Second-order bounds on the inverse-distance sum at As in AsH⁺

AsH⁺ has a bond of 1.54 Å, with z pointing from As to H. Ĥ is the Coulomb Hamiltonian of 5 electrons (28 more are frozen) in 12 orbitals: 7σ² 8σ² 4π¹ of Hartree–Fock (ROHF) in cc-pVTZ, and the 9 virtual combinations with the largest summed exchange integrals with them. Its rounded integrals define a finite-basis problem, not the continuum one. Energies are in Eh, with totals counted from E(ROHF) = −2234.463 Eh. The spin-averaged Fock levels are 7σ −1.057 (82% on As), 8σ −0.734 (68% on As), 4π −0.446/0.006, 9σ 0.330, 5π 0.610/1.072, 2δ 0.669, 10σ 0.848, 6π 0.988, 7π 1.470 and 11σ 1.586. Percentages are uncertified weights of orbitals on atoms and, below, of vectors in excitations i → a of the ROHF determinant (only the largest are listed).

ψ is the lowest of 2184 ²B₁ states (in C₂v), and A is the inverse-distance sum at As, Σ1/r over the active electrons, with r measured from the As nucleus (in a₀⁻¹). Operators are projected on these states. Enclose ⟨A⟩ in ψ with a width quadratic in the error of the trial states φ: configuration interaction truncated by excitation rank. A sharp floor under the second level may be used. Bounds are rounded outwards. Widths are taken from the printed bounds; other table entries, intermediate steps and diagnostics use unrounded values.

As exceptions, shares of the width and ratios quoted in the text come from the printed numbers. The bound s on the sine of φ's angle to ψ is rounded up.

The one-electron matrix of A has the rounded eigenvalues 0.314, 0.361, 0.411, …, 0.721, 0.771, 1.006. Filling the unrounded ones from either end with 3 up spins and 2 down spins gives A₋ = 1.76 ≤ A ≤ A₊ = 4.28. The second ²B₁ level (89% 8σ → 9σ), rounded down, is β = 0.591. A verified Cholesky factorization of Ĥ − β plus a rank-one term proves that only ψ lies below it (this step needs the whole matrix, and is not timed below). Let E and a be the means in φ, r = (Ĥ − E)φ, σ = ‖r‖ and f = (A − a)φ. By Temple and Eckart, the sine of φ's angle to ψ is at most s = σ/√(σ² + (β − E)²).

For x ⊥ φ, subtracting [Ĥ, |x⟩⟨φ| − |φ⟩⟨x|] from A leaves ⟨A⟩ unchanged since ψ is an eigenstate (the hypervirial theorem). In φ, the mean becomes a′ = a − 2⟨r, x⟩ and the spread ρ = ‖f − Kx‖, where K is Ĥ − E projected off φ. Splitting ψ along and across φ then puts ⟨A⟩ between a′ ∓ 2sρ + s²(A∓ − a′ ∓ 2σ‖x‖), and solving Kx ≈ f removes the term linear in s.

CISDT has E = −0.0663 and σ = 0.05423, so s = 0.05423/√(0.05423² + 0.6573²) ≈ 0.0823. It has a = 2.7905, ‖f‖ = 0.4092 and ⟨r, f⟩ = −3.37×10⁻⁵. On f, K has mean 1.4296 and root mean square 1.4865, so the best multiple is x = (1.4296/1.4865²) f = 0.647 f, with ρ = 0.4092×√(1 − (1.4296/1.4865)²) ≈ 0.112. With x minimizing ρ among m vectors f, Kf, …:
m | ms | ρ | ‖x‖ | a′ | 2sρ | lower | upper
0 | – | 0.409 | 0 | 2.7905 | 0.0673 | 2.71 | 2.87
1 | 17 | 0.112 | 0.265 | 2.7905 | 0.0184 | 2.764 | 2.820
2 | 34 | 0.0474 | 0.301 | 2.7908 | 0.00780 | 2.775 | 2.809
4 | 66 | 0.0169 | 0.313 | 2.7906 | 0.00277 | 2.780 | 2.804
8 | 100 | 0.00170 | 0.317 | 2.7907 | 0.000279 | 2.783 | 2.802
16 | 160 | 2.86×10⁻⁵ | 0.317 | 2.7907 | 4.70×10⁻⁶ | 2.783 | 2.801

At m = 8 the bounds are 2.7907 − 0.000279 − 0.00676×(1.031 + 0.034) and 2.7907 + 0.000279 + 0.00676×(1.489 + 0.034). The two terms in ρ are then 2.9% of the width, against 84% at m = 0. The last x is 46% 4π → 6π, 25% 8σ → 9σ and 8.9% 7σ → 10σ, and its largest contributions to a′ − a are 3.2×10⁻⁵ (7σ² 8σ² → 4π² 9σ²), 3.0×10⁻⁵ (7σ² 8σ² → 4π² 5π²) and 2.5×10⁻⁵ (7σ 8σ² → 9σ² 2δ).

Diagonalization gives 2.79074, from which these errors are counted. Each row uses the first m within 15% of its best width, and the last column divides its width by 0.00663, the distance from ROHF's 2.78411 to the uncertified true 2.79074 (A₋ or A₊ marks a bound no better than that):
φ | dimension | σ | s | error of a | of the last a′ | width at m = 0 | m used | lower | upper | relative width
ROHF | 1 | 0.375 | 0.536 | −0.0066 | −0.0061 | 1.7 | 4 | 2.39 | 3.32 | 140
CIS | 16 | 0.359 | 0.515 | −0.0057 | −0.0054 | 1.7 | 4 | 2.42 | 3.28 | 130
CISD | 171 | 0.0748 | 0.114 | 4.6×10⁻⁵ | −0.00015 | 0.23 | 8 | 2.776 | 2.811 | 5.3
CISDT | 768 | 0.0542 | 0.0823 | −0.00024 | −5.9×10⁻⁵ | 0.16 | 8 | 2.783 | 2.802 | 2.9
CISDTQ | 1707 | 0.00480 | 0.00729 | 2.1×10⁻⁶ | −3.6×10⁻⁷ | 0.013 | 16 | 2.79068 | 2.79082 | 0.021

From CIS to CISDTQ, s falls 71-fold, the plain width 130-fold and the corrected one 6100-fold. The ROHF value, 2.784111, is first excluded by CISDTQ, and that proves that correlation in this space raises ⟨A⟩ by 0.00656 to 0.00671 a₀⁻¹. Of the uncertified shift, 0.00663, changes of occupation (chiefly 7σ −0.028, 8σ −0.034, 4π +0.017, 9σ +0.019 and 5π +0.011) supply 0.00651. The other 0.00012 is off-diagonal, A_pq times the density matrix, with its largest terms from 4π–6π (2×0.290×0.00439 ≈ 0.0025), 8σ–9σ (2×0.112×(−0.00776) ≈ −0.0017) and 8σ–11σ (2×0.109×0.00584 ≈ 0.0013).

Changing As–H from 1.54 Å, with new orbitals, CISDTQ gives:
As–H | ROHF | range | s | m | ρ | a′ | lower | upper
1.30 Å | 2.8718 | [1.86, 4.35] | 0.0057 | 16 | 2.2×10⁻⁵ | 2.877944 | 2.877910 | 2.877992
1.80 Å | 2.72 | [1.71, 4.46] | 0.012 | 16 | 2.3×10⁻⁵ | 2.72934 | 2.72921 | 2.72956

So ⟨A⟩ falls at each step from 1.30 Å to 1.80 Å.